Choosing moments to bound the energy of a C₁₂H₁₂ non-Kekulé diradical with one pentagon in the Hubbard model

The molecule is C₁₂H₁₂, with the SMILES [CH2]C=C(C=C)C1=CC([CH2])=CC1=C. Its 12 carbons, numbered in that order, have one π orbital each, and the 12 bonds are 1–2–3–4–5, 6–7–8–9, 10–11–12, 3–6, 6–11 and 8–10. The Hamiltonian is H = −t Σ hᵢⱼ + U Σ nᵢ↑nᵢ↓, where hᵢⱼ = Σσ (c†ᵢσ cⱼσ + h.c.) hops along a bond. Here t = 1 and U = 3, so energies are in units of t.

E₀ is the lowest energy of this finite lattice model with 12 π electrons. Which of 10 families of constraints raise a lower bound on it most cheaply?

Bounds are rounded outwards (lower ones down, upper ones up), and in the table of candidates, shares between 1.5% and 2% are rounded down. Unless stated otherwise, gaps and percentages come from the printed numbers.

The Hückel levels are −2.358, −1.796, −1.234, −1, −0.781, 0 (twice), 0.535, 1, 1.534, 1.901 and 2.198, so 12 free electrons leave an open shell, with two in the two orbitals at 0, at a total of −14.34. With the interaction, the best determinant found, with Sᶻ = 1, gives E₀ ≤ −6.685, and a Lanczos vector of spin 1 over 853,776 determinants gives E₀ ≤ −7.871. Their difference, 1.186, serves as the correlation energy.

A ground state makes the matrix ⟨A†B⟩ positive semidefinite for A, B in any list of operators, and has ⟨A†(Σnᵢ − 12)⟩ = 0, so the least ⟨H⟩ under these conditions is a lower bound. The first list has 1, cᵢσ, nᵢ, nᵢ↑nᵢ↓, cᵢ↑cᵢ↓, the spins Sᵢ and their adjoints. Averaging over spin rotations and the symmetry (1↔5, 2↔4) leaves 354 unknown moments, and the bound is −14.323. No state has the optimal moments found. They make atom 8 empty, single and double with probabilities p₀ = 0.000, p₁ = 1.000 and p₂ = 0.000, for which Cauchy–Schwarz limits √(⟨h₇₈⟩² + ⟨h₈₉⟩² + ⟨h₈,₁₀⟩²) to √(8p₁)(√p₀ + √p₂) = 0.00, yet they have √(0.920² + 1.386² + 1.026²) = 1.95.

At atom 3 the equations of motion are
  [c₃↑, H] = −c₂↑ − c₄↑ − c₆↑ + 3n₃↓c₃↑,
  [n₃↓c₃↑, H] = 3n₃↓c₃↑ − (n₃↓c₂↑ − S⁻₃c₂↓ + c†₂↓c₃↑c₃↓) − (n₃↓c₄↑ − S⁻₃c₄↓ + c†₄↓c₃↑c₃↓) − (n₃↓c₆↑ − S⁻₃c₆↓ + c†₆↓c₃↑c₃↓).
They suggest some of these 10 candidates, each taken together with adjoints, spin-rotated images and i ↔ j:
- Hubbard operators: nᵢ↓cᵢ↑ on the 12 atoms
- bond hops: c†ᵢσ cⱼσ′ on the 12 bonds
- spin-dressed electrons: Sᶻᵢcⱼ↑ + S⁻ᵢcⱼ↓ on the 12 bonds
- charge-dressed electrons: nᵢcⱼ↑ on the 12 bonds
- pair-dressed holes: c†ⱼ↓cᵢ↑cᵢ↓ on the 12 bonds
- spin-3/2 operators: S⁺ᵢcⱼ↓ on the 12 bonds
- distant spin dressings: Sᶻᵢcₖ↑ + S⁻ᵢcₖ↓ on the 16 pairs i, k two bonds apart
- two-site density matrices: ρ ⪰ 0 on the 12 bonds
- three-site density matrices: ρ ⪰ 0 on the 16 connected triples
- stationarity conditions: ⟨[H, A†B]⟩ = 0, true of any eigenstate, for A and B of the form cᵢ↑ or nᵢ↓cᵢ↑

Each round tries every candidate left. The table gives the share of the remaining gap that it closes, and in brackets the moments that it adds. Of those that close at least 2% and a third of the round's largest share, the best per added moment is kept. A row ends when its family is kept. We stop after six rounds. Figures for sets whose bounds aren't printed use unrounded values.

candidate | round 1 | round 2 | round 3 | round 4 | round 5 | round 6
Hubbard operators | 84% (142) | 73% (112)
bond hops | 78% (450) | 67% (430) | 9% (430) | 12% (389) | 0.5% (389) | 1.6% (330)
spin-dressed electrons | 0% (375) | 44% (345) | 54% (513)
charge-dressed electrons | 60% (375) | 38% (345) | 16% (513) | 5% (794) | 4% (794) | 6% (1125)
pair-dressed holes | 51% (352) | 22% (332) | 10% (500) | 5% (781) | 4% (781) | 8% (1116)
spin-3/2 operators | 0% (251) | 8% (231) | 0% (231) | 19% (135)
distant spin dressings | 0% (591) | 13% (591) | 32% (755) | 43% (1145) | 29% (1103)
two-site density matrices | 38% (30)
three-site density matrices | 70% (997) | 51% (967) | 23% (926) | 28% (776) | 10% (776) | 4% (722)
stationarity conditions | 0% (186) | 0.1% (176) | 1.6% (134) | 1.7% (134) | 2% (134) | 1.5% (134)

round | added | moments | largest block | seconds for the kept set | E₀ ≥ | gap/correlation energy
1 | two-site density matrices | 384 | 20 | 0.2 | −11.885 | 338%
2 | Hubbard operators | 496 | 20 | 0.3 | −8.937 | 90%
3 | spin-dressed electrons | 1009 | 40 | 1.5 | −8.360 | 41%
4 | spin-3/2 operators | 1144 | 40 | 1.2 | −8.267 | 33%
5 | distant spin dressings | 2247 | 67 | 6.9 | −8.151 | 24%
6 | pair-dressed holes | 3363 | 87 | 21 | −8.129 | 22%

The spin-dressed electrons work together with the two-site density matrices: they raise the bound by under 0.001 in round 1, but by 1.757 in round 2. Once the Hubbard operators are in, the gain from bond hops falls from 2.704 to 0.100. Leaving one family out of the final set multiplies its gap by 1.05 (two-site density matrices), 6.3 (Hubbard operators), 2.6 (spin-dressed electrons), 1.00 (spin-3/2 operators), 1.47 (distant spin dressings) and 1.09 (pair-dressed holes).

Here are some uncertified moments of the optima found, beside the symmetry-averaged trial state's. Some spin correlations are left out.

moment | round 1 | round 2 | round 6 | trial state
⟨n₁⟩ | 0.999 | 1.001 | 0.998 | 0.998
⟨n₂⟩ | 1.001 | 0.998 | 0.998 | 0.999
⟨n₃⟩ | 0.997 | 0.994 | 0.994 | 0.994
⟨n₆⟩ | 1.005 | 1.005 | 1.009 | 1.008
⟨n₇⟩ | 0.998 | 1.004 | 1.006 | 1.014
⟨n₁↑n₁↓⟩ | 0.069 | 0.081 | 0.093 | 0.098
⟨n₂↑n₂↓⟩ | 0.070 | 0.120 | 0.127 | 0.131
⟨n₃↑n₃↓⟩ | 0.049 | 0.119 | 0.142 | 0.145
⟨n₆↑n₆↓⟩ | 0.057 | 0.127 | 0.152 | 0.157
⟨n₇↑n₇↓⟩ | 0.053 | 0.097 | 0.121 | 0.132
⟨h₁₂⟩ | 1.384 | 1.378 | 1.371 | 1.410
⟨h₂₃⟩ | 1.184 | 0.940 | 0.890 | 0.839
⟨h₃₆⟩ | 0.982 | 0.903 | 0.982 | 0.976
⟨h₆₇⟩ | 1.208 | 1.095 | 1.115 | 1.135
⟨h₆,₁₁⟩ | 0.934 | 0.792 | 0.705 | 0.626
⟨S₁·S₂⟩ | – | – | −0.453 | −0.467
⟨S₂·S₃⟩ | – | – | −0.192 | −0.162
⟨S₃·S₆⟩ | – | – | −0.220 | −0.210
⟨S₆·S₇⟩ | – | – | −0.280 | −0.290

The mean occupations per one-electron orbital, each rounded on its own, are:

level | round 1 | round 2 | round 6 | trial state
−2.358 | 1.984 | 1.951 | 1.917 | 1.914
−1.796 | 1.961 | 1.921 | 1.895 | 1.885
−1.234 | 1.986 | 1.847 | 1.834 | 1.811
−1.000 | 2.000 | 1.799 | 1.798 | 1.800
−0.781 | 1.988 | 1.698 | 1.776 | 1.766
0.000 | 0.964 | 0.981 | 0.997 | 1.001
0.535 | 0.069 | 0.406 | 0.263 | 0.278
1.000 | 0.0003 | 0.199 | 0.198 | 0.200
1.534 | 0.044 | 0.099 | 0.125 | 0.140
1.901 | 0.014 | 0.066 | 0.112 | 0.113
2.198 | 0.026 | 0.052 | 0.088 | 0.092

With the multipliers checked in interval arithmetic, the families kept give −8.129 ≤ E₀ ≤ −7.871. For other values of U, here is the bracket with the first list and Hubbard operators, and the share of it that one more family closes.

U | 1 | 2 | 4 | 8 | 16
E₀ ≤ | −11.718 | −9.569 | −6.569 | −3.759 | −1.957
E₀ ≥ | −12.092 | −10.327 | −7.827 | −5.071 | −2.848
bond hops | 0% | 2% | 4% | 4% | 2%
spin-dressed electrons | 56% | 55% | 55% | 59% | 64%
charge-dressed electrons | 14% | 15% | 17% | 18% | 16%
pair-dressed holes | 10% | 8% | 7% | 5% | 2%
spin-3/2 operators | 0% | 0% | 0% | 0% | 0%
distant spin dressings | 42% | 36% | 29% | 20% | 11%
two-site density matrices | 0% | 0% | 0% | 0% | 0%
three-site density matrices | 16% | 20% | 26% | 33% | 38%
stationarity conditions | 0% | 0% | <0.1% | 0% | 0%